Density-matrix conditions for an 11-site piece of the triangular lattice in the Hubbard model

The sites, with one orbital each, lie on a triangular grid:

   1
 2   3   4   5
       6   7   8   9
                10  11

The 17 nearest-neighbour bonds are 1–2–3–4–5, 6–7–8–9–10–11, 1–3, 3–6, 4–6, 4–7, 5–7, 5–8, 8–10 and 9–11. The Hamiltonian is H = −t Σ hᵢⱼ + U Σ nᵢ↑nᵢ↓, where hᵢⱼ = Σσ (c†ᵢσ cⱼσ + h.c.) hops along a bond. Here t = 1 and U = 6, so energies are in units of t.

We bound E₀, the lowest energy of this finite lattice model with six electrons and any spin, by minimizing ⟨H⟩ under conditions that every two-electron density matrix obeys. The dual solutions are verified in interval arithmetic.

Bounds are rounded outwards (lower ones down, upper ones up). Gaps, gains and their percentages come from the printed numbers, and those marked ≤ are rounded up.

The one-electron levels are −3.385, −2.569, −1.830, −0.609, 0.368, 0.749, 1 (twice), 1.453, 1.685 and 2.139, so six free electrons close a shell below a gap of 1.221. The best determinant found, which breaks spin symmetry with |n↑ − n↓| up to 0.41, gives E₀ ≤ −10.697 and a Lanczos vector of spin 0 over 27,225 determinants gives E₀ ≤ −12.577, a correlation energy of 1.880.

Averaged over spin rotations and the four permutations of the sites that preserve H, the one- and two-electron density matrices have 2023 distinct entries, which fix ⟨H⟩ and are tied by ⟨Σnᵢ⟩ = 6 and ⟨c†c(Σnᵢ − 6)⟩ = 0. Condition D asks for ⟨A†A⟩ ≥ 0 for every combination A of products cc, which gives blocks of 66 singlet and 55 triplet pairs. Alone, it lets all 15 electron pairs take the ground state of two electrons with the one-body terms divided by 5. That energy is at least −1.2300 for a singlet and −1.1909 for a triplet, so E₀ ≥ 15×(−1.2300) = −18.4500. This puts 5.16 electrons in one orbital.

Q does the same for c†c†, and G for c†c less a constant, with 121 charge and 121 spin operators. T1 and T2 ask for ⟨A†A + AA†⟩ ≥ 0 with A made of ccc or of c†cc, in which three-electron terms cancel. Here their terms lie on at most two sites or on one of the 25 connected triples. Symmetry splits the blocks further.

conditions | largest block | seconds | E₀ ≥ | gap/correlation energy
DQ | 47 | 3.1 | −14.234 | 88%
DG | 83 | 4.9 | −12.806 | 12%
DQG | 83 | 6.1 | −12.743 | 8.8%
DQG + T1 | 111 | 8.1 | −12.727 | 8.0%
DQG + T2 terms within a bond | 87 | 6.8 | −12.738 | 8.6%
DQG + T2 terms on any two sites | 231 | 13 | −12.702 | 6.6%
DQG + T1 + T2 | 342 | 30 | −12.637 | 3.2%

The optima found violate the missing conditions by these lowest eigenvalues, for A with a unit vector of coefficients over distinct products of spin orbitals.

optimum | Q (singlet, triplet) | G (charge, spin) | T1 (spin ½, 3/2) | T2 (spin ½, 3/2)
D | −1.9, −1.9 | −3.0, −10 | −1.6, −1.2 | −5.7, −5.7
DQ | imposed | −0.10, −0.23 | −0.052, −0.014 | −0.22, −0.22
DG | −0.063, ≥ 0 | imposed | −0.035, ≥ 0 | −0.029, −0.0063
DQG | imposed | imposed | −0.0065, ≥ 0 | −0.014, −0.0049
DQG + T1 | imposed | imposed | imposed | −0.013, −0.0048

A most violated T2 operator at the DQG optimum has 3%, 66% and 31% of its weight on one, two and three sites. Of the 0.106 that T1 and T2 gain together, T1 alone brings 15% and T2 within bonds 5%. Taking one block out of DQG lowers its unrounded bound by 1.895 for D's singlets, 0.491 for G's spin block, 0.063 for Q's singlets, 0.038 for G's charge block and 0.021 for D's triplets, and by under 0.001 for Q's triplets. Some of the uncertified optimal moments compare with the symmetry-averaged trial state's as follows.

moment | DQ | DQG | all five | trial state
⟨n₁⟩ | 0.562 | 0.568 | 0.582 | 0.591
⟨n₃⟩ | 0.642 | 0.640 | 0.645 | 0.649
⟨n₄⟩ | 0.543 | 0.529 | 0.528 | 0.525
⟨n₅⟩ | 0.485 | 0.500 | 0.496 | 0.491
⟨n₆⟩ | 0.431 | 0.443 | 0.435 | 0.423
⟨n₁↑n₁↓⟩ | 0.006 | 0.017 | 0.020 | 0.022
⟨n₃↑n₃↓⟩ | 0.012 | 0.035 | 0.039 | 0.041
⟨n₄↑n₄↓⟩ | 0.004 | 0.023 | 0.026 | 0.027
⟨n₅↑n₅↓⟩ | 0.003 | 0.014 | 0.017 | 0.018
⟨n₆↑n₆↓⟩ | 0.001 | 0.011 | 0.013 | 0.014
⟨h₁₂⟩ | 1.042 | 1.011 | 1.029 | 1.043
⟨h₁₃⟩ | 1.027 | 0.964 | 0.990 | 1.010
⟨h₃₄⟩ | 0.573 | 0.573 | 0.564 | 0.536
⟨h₃₆⟩ | 0.691 | 0.703 | 0.681 | 0.664
⟨h₄₅⟩ | 0.770 | 0.742 | 0.753 | 0.764
⟨S₁·S₂⟩ | −0.235 | −0.140 | −0.159 | −0.168
⟨S₁·S₃⟩ | −0.232 | −0.161 | −0.166 | −0.173
⟨S₃·S₄⟩ | −0.079 | −0.050 | −0.047 | −0.040
⟨S₃·S₆⟩ | −0.095 | −0.072 | −0.062 | −0.059
natural occupation 2 | 1.954 | 1.884 | 1.881 | 1.872
natural occupation 3 | 1.784 | 1.738 | 1.785 | 1.829
natural occupation 4 | 0.046 | 0.109 | 0.095 | 0.084
natural occupation 5 | 0.046 | 0.063 | 0.067 | 0.069

As the electron number N varies, the first three rungs give these lower bounds.

N | best determinant | trial spin | E₀ ≤ | DQ | DG | DQG | last gap/correlation energy
2 | −6.09625 | 0 | −6.35974 | −6.35975 | −6.35975 | −6.35975 | ≤0.01%
3 | −8.272 | 1/2 | −8.666 | −8.870 | −8.699 | −8.689 | 5.8%
4 | −9.777 | 0 | −10.544 | −11.099 | −10.614 | −10.598 | 7.0%
5 | −10.593 | 1/2 | −11.772 | −12.804 | −11.948 | −11.901 | 11%
6 | −10.697 | 0 | −12.577 | −14.234 | −12.806 | −12.743 | 8.8%
7 | −10.156 | 1/2 | −12.309 | −14.769 | −12.870 | −12.756 | 21%
8 | −9.355 | 0 | −11.648 | −14.767 | −12.434 | −12.260 | 27%